Casimir bounds for a Heisenberg magnet on the complete graph of five sites

Site i has spin sᵢ and spin vector Sᵢ (ħ = 1). Enclose the lowest eigenvalue E₀ of
  (a) H = S₁·S₂ + S₁·S₃ + S₁·S₄ + S₁·S₅ + S₂·S₃ + S₂·S₄ + S₂·S₅ + S₃·S₄ + S₃·S₅ + S₄·S₅, with all spins 5/2
  (b) H = S₁·S₂ + S₁·S₃ + S₁·S₄ + S₁·S₅ + S₂·S₃ + S₂·S₄ + S₂·S₅ + S₃·S₄ + S₃·S₅ + S₄·S₅, with all spins 1/2
  (c) H = S₁·S₂ + S₁·S₃ + S₁·S₄ + S₁·S₅ + S₂·S₃ + S₂·S₄ + S₂·S₅ + S₃·S₄ + S₃·S₅ + S₄·S₅, with all spins 3/2
  (d) H = S₁·S₂ + S₁·S₃ + S₁·S₄ + S₁·S₅ + S₂·S₃ + S₂·S₄ + S₂·S₅ + S₃·S₄ + S₃·S₅ + S₄·S₅, with all spins 1

(a) Giving each term its own lowest eigenvalue, E₀ ≥ −175/2. Larger blocks can do better, and the addition of angular momenta solves some of them.

If the spins of two groups of sites add up to p ≥ q, the scalar product of their spin vectors is at least −q(p + 1). Allowing stars (a site with some of its neighbours), write H as the sum of the left sides in
  (1/2)S₁·(S₂ + S₃ + S₄ + S₅) ≥ −(1/2)·(5/2)·11 = −55/4
  (1/2)S₂·(S₁ + S₃ + S₄ + S₅) ≥ −55/4
  (1/2)S₃·(S₁ + S₂ + S₄ + S₅) ≥ −55/4
  (1/2)S₄·(S₁ + S₂ + S₃ + S₅) ≥ −55/4
  (1/2)S₅·(S₁ + S₂ + S₃ + S₄) ≥ −55/4
The shared terms add up: 1/2 + 1/2 = 1 for S₁·S₂, S₁·S₃, S₁·S₄, S₁·S₅, S₂·S₃, S₂·S₄, S₂·S₅, S₃·S₄, S₃·S₅, S₄·S₅. So E₀ ≥ −275/4 = −68.75.

Over all pairs of a group with total spin S, Σ Sᵢ·Sⱼ = [S(S+1) − Σ sᵢ(sᵢ+1)]/2. Allowing fully connected groups, write H as the sum of the left sides in
  S₁·S₂ + S₁·S₃ + S₁·S₄ + S₁·S₅ + S₂·S₃ + S₂·S₄ + S₂·S₅ + S₃·S₄ + S₃·S₅ + S₄·S₅ ≥ (3/4 − 5·(35/4))/2 = −43/2
So E₀ ≥ −43/2 = −21.5. Allowing bipartite blocks (two groups with every bond between them) gains nothing.

For an upper bound, take the state with
  the singlets S₁·S₄ = S₂·S₃ = −35/4
  S₅ᶻ = 5/2
A bond between separate factors of the state gives ⟨Sᵢᶻ⟩⟨Sⱼᶻ⟩. This gives ⟨H⟩ = −35/4 − 35/4 = −35/2 = −17.5.

Hence −21.5 ≤ E₀ ≤ −17.5, a gap of 23% of the trial energy's depth below the spectrum's mean (at 0). Numerically (uncertified) E₀ ≈ −21.5000, so the upper bound has all of the slack.

(b) Term by term, E₀ ≥ −15/2.

Allowing stars, write H as the sum of the left sides in
  (1/2)S₁·(S₂ + S₃ + S₄ + S₅) ≥ −(1/2)·(1/2)·3 = −3/4
  (1/2)S₂·(S₁ + S₃ + S₄ + S₅) ≥ −3/4
  (1/2)S₃·(S₁ + S₂ + S₄ + S₅) ≥ −3/4
  (1/2)S₄·(S₁ + S₂ + S₃ + S₅) ≥ −3/4
  (1/2)S₅·(S₁ + S₂ + S₃ + S₄) ≥ −3/4
Here 1/2 + 1/2 = 1 for S₁·S₂, S₁·S₃, S₁·S₄, S₁·S₅, S₂·S₃, S₂·S₄, S₂·S₅, S₃·S₄, S₃·S₅, S₄·S₅. So E₀ ≥ −15/4 = −3.75.

Allowing fully connected groups, write H as the sum of the left sides in
  S₁·S₂ + S₁·S₃ + S₁·S₄ + S₁·S₅ + S₂·S₃ + S₂·S₄ + S₂·S₅ + S₃·S₄ + S₃·S₅ + S₄·S₅ ≥ (3/4 − 5·(3/4))/2 = −3/2
So E₀ ≥ −3/2 = −1.5.

For an upper bound, take the state with
  the singlets S₁·S₄ = S₂·S₃ = −3/4
  S₅ᶻ = 1/2
This gives ⟨H⟩ = −3/4 − 3/4 = −3/2 = −1.5. The bounds meet, so E₀ = −3/2 = −1.5.

(c) Term by term, E₀ ≥ −75/2.

Allowing stars, write H as the sum of the left sides in
  (1/2)S₁·(S₂ + S₃ + S₄ + S₅) ≥ −(1/2)·(3/2)·7 = −21/4
  (1/2)S₂·(S₁ + S₃ + S₄ + S₅) ≥ −21/4
  (1/2)S₃·(S₁ + S₂ + S₄ + S₅) ≥ −21/4
  (1/2)S₄·(S₁ + S₂ + S₃ + S₅) ≥ −21/4
  (1/2)S₅·(S₁ + S₂ + S₃ + S₄) ≥ −21/4
Here 1/2 + 1/2 = 1 for S₁·S₂, S₁·S₃, S₁·S₄, S₁·S₅, S₂·S₃, S₂·S₄, S₂·S₅, S₃·S₄, S₃·S₅, S₄·S₅. So E₀ ≥ −105/4 = −26.25.

Allowing fully connected groups, write H as the sum of the left sides in
  S₁·S₂ + S₁·S₃ + S₁·S₄ + S₁·S₅ + S₂·S₃ + S₂·S₄ + S₂·S₅ + S₃·S₄ + S₃·S₅ + S₄·S₅ ≥ (3/4 − 5·(15/4))/2 = −9
So E₀ ≥ −9. Allowing bipartite blocks gains nothing.

For an upper bound, take the state with
  the singlets S₁·S₄ = S₂·S₃ = −15/4
  S₅ᶻ = 3/2
This gives ⟨H⟩ = −15/4 − 15/4 = −15/2 = −7.5.

Hence −9 ≤ E₀ ≤ −7.5, a gap of 20% of the trial energy's depth below the spectrum's mean (at 0). Numerically E₀ ≈ −9.0000, so the upper bound has all of the slack.

(d) Term by term, E₀ ≥ −20.

Allowing stars, write H as the sum of the left sides in
  (1/2)S₁·(S₂ + S₃ + S₄ + S₅) ≥ −(1/2)·1·5 = −5/2
  (1/2)S₂·(S₁ + S₃ + S₄ + S₅) ≥ −5/2
  (1/2)S₃·(S₁ + S₂ + S₄ + S₅) ≥ −5/2
  (1/2)S₄·(S₁ + S₂ + S₃ + S₅) ≥ −5/2
  (1/2)S₅·(S₁ + S₂ + S₃ + S₄) ≥ −5/2
Here 1/2 + 1/2 = 1 for S₁·S₂, S₁·S₃, S₁·S₄, S₁·S₅, S₂·S₃, S₂·S₄, S₂·S₅, S₃·S₄, S₃·S₅, S₄·S₅. So E₀ ≥ −25/2 = −12.5.

Allowing fully connected groups, write H as the sum of the left sides in
  S₁·S₂ + S₁·S₃ + S₁·S₄ + S₁·S₅ + S₂·S₃ + S₂·S₄ + S₂·S₅ + S₃·S₄ + S₃·S₅ + S₄·S₅ ≥ (0 − 5·2)/2 = −5
So E₀ ≥ −5. Allowing bipartite blocks gains nothing.

For an upper bound, take the state with
  the singlets S₁·S₄ = S₂·S₃ = −2
  S₅ᶻ = 1
This gives ⟨H⟩ = −2 − 2 = −4.

Hence −5 ≤ E₀ ≤ −4, a gap of 25% of the trial energy's depth below the spectrum's mean (at 0). Numerically E₀ ≈ −5.0000, so the upper bound has all of the slack.